Cutting a 12-site piece of the triangular lattice into fragments: lower bounds in the attractive Hubbard model

The sites, with one orbital each, lie on a triangular grid:

 1   2   3   4   5
   6   7   8       9
    10          11  12

The 18 nearest-neighbour bonds are 1–2–3–4–5, 6–7–8, 11–12, 1–6, 2–6, 2–7, 3–7, 3–8, 4–8, 5–9, 6–10, 7–10, 9–11 and 9–12. The Hamiltonian is H = −Σ tᵢⱼhᵢⱼ + U Σ nᵢ↑nᵢ↓, where hᵢⱼ = Σσ (c†ᵢσ cⱼσ + h.c.) hops along a bond. The hopping tᵢⱼ is 0.3 on 3–8, and 1 on the other bonds, with U = −6.

We bound E₀, the lowest energy of this finite lattice model with eight electrons, using interacting pieces of at most six sites.

Bounds are rounded outwards (lower ones down, upper ones up, after a tiny safety margin that can shift even round values). Gaps and percentages come from the printed numbers.

From above, the best determinant found gives −28.751 and a Lanczos vector of spin 0 over 245,025 determinants gives E₀ ≤ −30.345, with a hopping energy of −11.4. For a lower bound, put xᵢ = nᵢ − 1 and qᵢ = xᵢ²/2. Since Σxᵢ = −4, the on-site terms equal −6Σqᵢ + 12, and any multiple μ(Σxᵢ + 4) can be subtracted. If H is cut into pieces, E₀ is at least the sum of their lowest eigenvalues, each taken over all electron numbers N and spins S (Anderson's bound).

Start with the bonds. Each term is shared equally among those of the 18 pieces that contain it. Here μ = −1.2, which leaves a constant of 16.8. Like pieces share a row.

piece | how many | N, S | energy ≥
−h₁₂ − 3q₁ − 1.5q₂ + 0.6x₁ + 0.3x₂ | 3 | 2, 0 | −3.475
−h₂₃ − 1.5(q₂ + q₃) + 0.3(x₂ + x₃) | 2 | 2, 0 | −2.887
−h₂₇ − 1.5q₂ − 1.2q₇ + 0.3x₂ + 0.24x₇ | 3 | 2, 0 | −2.788
−h₃₄ − 1.5q₃ − 2q₄ + 0.3x₃ + 0.4x₄ | 1 | 2, 0 | −3.064
−0.3h₃₈ − 1.5q₃ − 2q₈ + 0.3x₃ + 0.4x₈ | 1 | 0, 0 | −2.451
−h₄₅ − 2q₄ − 3q₅ + 0.4x₄ + 0.6x₅ | 4 | 2, 0 | −3.636
−h₄₈ − 2(q₄ + q₈) + 0.4(x₄ + x₈) | 1 | 2, 0 | −3.237
−h₇₈ − 1.2q₇ − 2q₈ + 0.24x₇ + 0.4x₈ | 1 | 2, 0 | −2.967
−h₇,₁₀ − 1.2q₇ − 3q₁₀ + 0.24x₇ + 0.6x₁₀ | 1 | 2, 0 | −3.384
−h₁₁,₁₂ − 3(q₁₁ + q₁₂) + 0.6(x₁₁ + x₁₂) | 1 | 0, 0 | −4.201

So E₀ ≥ 16.8 − 3×3.475 − 2×2.887 − 3×2.788 − 3.064 − 2.451 − 4×3.636 − 3.237 − 2.967 − 3.384 − 4.201 = −41.611. The pieces' ground states disagree: ⟨q₃⟩ is 0.330 in {3, 7} but 0.500 in {3, 8} (the symmetry-averaged trial state has 0.434). Moving a little of a term to the piece where it contributes the higher energy raises the sum.

The next table tunes the shares, then adds a free-electron piece that spans the whole graph (its minimum is −Σ|one-electron levels|), and then lets overlapping pieces trade terms Sᵢ·Sⱼ, xᵢxⱼ and longer hops that cancel in the sum. Each entry has its own tuned μ. A piece that lies inside a larger one is dropped.

pieces | how many | sites in each | equal | tuned | free piece | trades | gap/hopping energy | seconds
bonds | 18 | 2 | −41.30 | −39.71 | −36.23 | −36.23 | 52% | 2.9
stars (a site and its neighbours) | 7 | 3–6 | −32.49 | −31.23 | −31.23 | −31.07 | 6.4% | 12
connected triples | 28 | 3 | −37.34 | −35.31 | −34.34 | −33.31 | 26% | 12
connected sets of four | 41 | 4 | −35.38 | −32.29 | −32.28 | −31.87 | 13% | 58

For the stars, the three steps remove 59%, 0% and 7% of the equal shares' gap.

Here is a whole certificate on the stars, with the shares from the column “tuned” rounded. Here μ = −0.18, which leaves a constant of 12.72. A piece's slack is its mean in the trial state less its bound.

piece | copies | N, S | energy ≥ | slack
−0.63h₁₂ − 0.31h₁₆ − 0.37h₂₃ − 0.32h₂₆ − 0.27h₂₇ − 0.04h₃₇ − 0.17h₆₇ − 2.83q₁ − 3.82q₂ − 0.1q₃ − 0.96q₆ + 0.05q₇ + 0.08x₁ + 0.1x₂ + 0.05x₃ − 0.02x₇ | 1 | 4, 0 | −4.788 | 0.099
−0.37h₁₂ − 0.69h₁₆ − 0.36h₂₆ − 0.19h₂₇ − 0.3h₆₇ − 0.62h₆,₁₀ − 0.18h₇,₁₀ − 3.17q₁ − 1.11q₂ − 3.95q₆ + 0.21q₇ − 2.37q₁₀ + 0.1x₁ + 0.01x₂ + 0.15x₆ − 0.01x₇ + 0.09x₁₀ | 1 | 3, 1/2 | −6.437 | 0.085
−0.43h₂₃ − 0.03h₂₇ − 0.62h₃₄ − 0.4h₃₇ − 0.3h₃₈ − 0.57h₄₈ − 0.52h₇₈ + 0.11q₂ − 5.35q₃ − 1.17q₄ − 0.22q₇ − 5.4q₈ + 0.07x₂ + 0.08x₃ + 0.05x₄ + 0.04x₇ + 0.09x₈ | 1 | 3, 1/2 | −7.235 | 0.223
−0.2h₂₃ − 0.32h₂₆ − 0.51h₂₇ − 0.56h₃₇ + 0.01h₃₈ − 0.53h₆₇ − 0.38h₆,₁₀ − 0.48h₇₈ − 0.82h₇,₁₀ − 1.18q₂ − 0.64q₃ − 1.09q₆ − 6.04q₇ + 0.09q₈ − 3.63q₁₀ + 0.05x₃ + 0.03x₆ + 0.17x₇ + 0.08x₈ + 0.09x₁₀ | 1 | 2, 0 | −7.874 | 0.218
−0.38h₃₄ − 0.01h₃₈ − 0.66h₄₅ − 0.43h₄₈ + 0.09q₃ − 4.44q₄ − 2.31q₅ − 0.69q₈ + 0.11x₄ + 0.03x₅ + 0.01x₈ | 1 | 4, 0 | −4.390 | 0.137
−0.34h₄₅ − 0.26h₅₉ − 0.39q₄ − 3.83q₅ + 0.04q₉ + 0.02x₄ + 0.08x₅ | 1 | 4, 0 | −2.393 | 0.099
−0.74h₅₉ − (h₉,₁₁ + h₉,₁₂ + h₁₁,₁₂) + 0.14q₅ − 6.04q₉ − 6(q₁₁ + q₁₂) + 0.07x₅ + 0.18(x₉ + x₁₁ + x₁₂) | 1 | 2, 0 | −10.849 | 0.039

So E₀ ≥ 12.72 − 4.788 − 6.437 − 7.235 − 7.874 − 4.390 − 2.393 − 10.849 = −31.246. The slacks add up to 0.900, which is this certificate's gap up to rounding, and 25% of that lies in the piece on {2, 3, 4, 7, 8}. The best entry in the table of all the cuts gives −31.07 ≤ E₀ ≤ −30.345.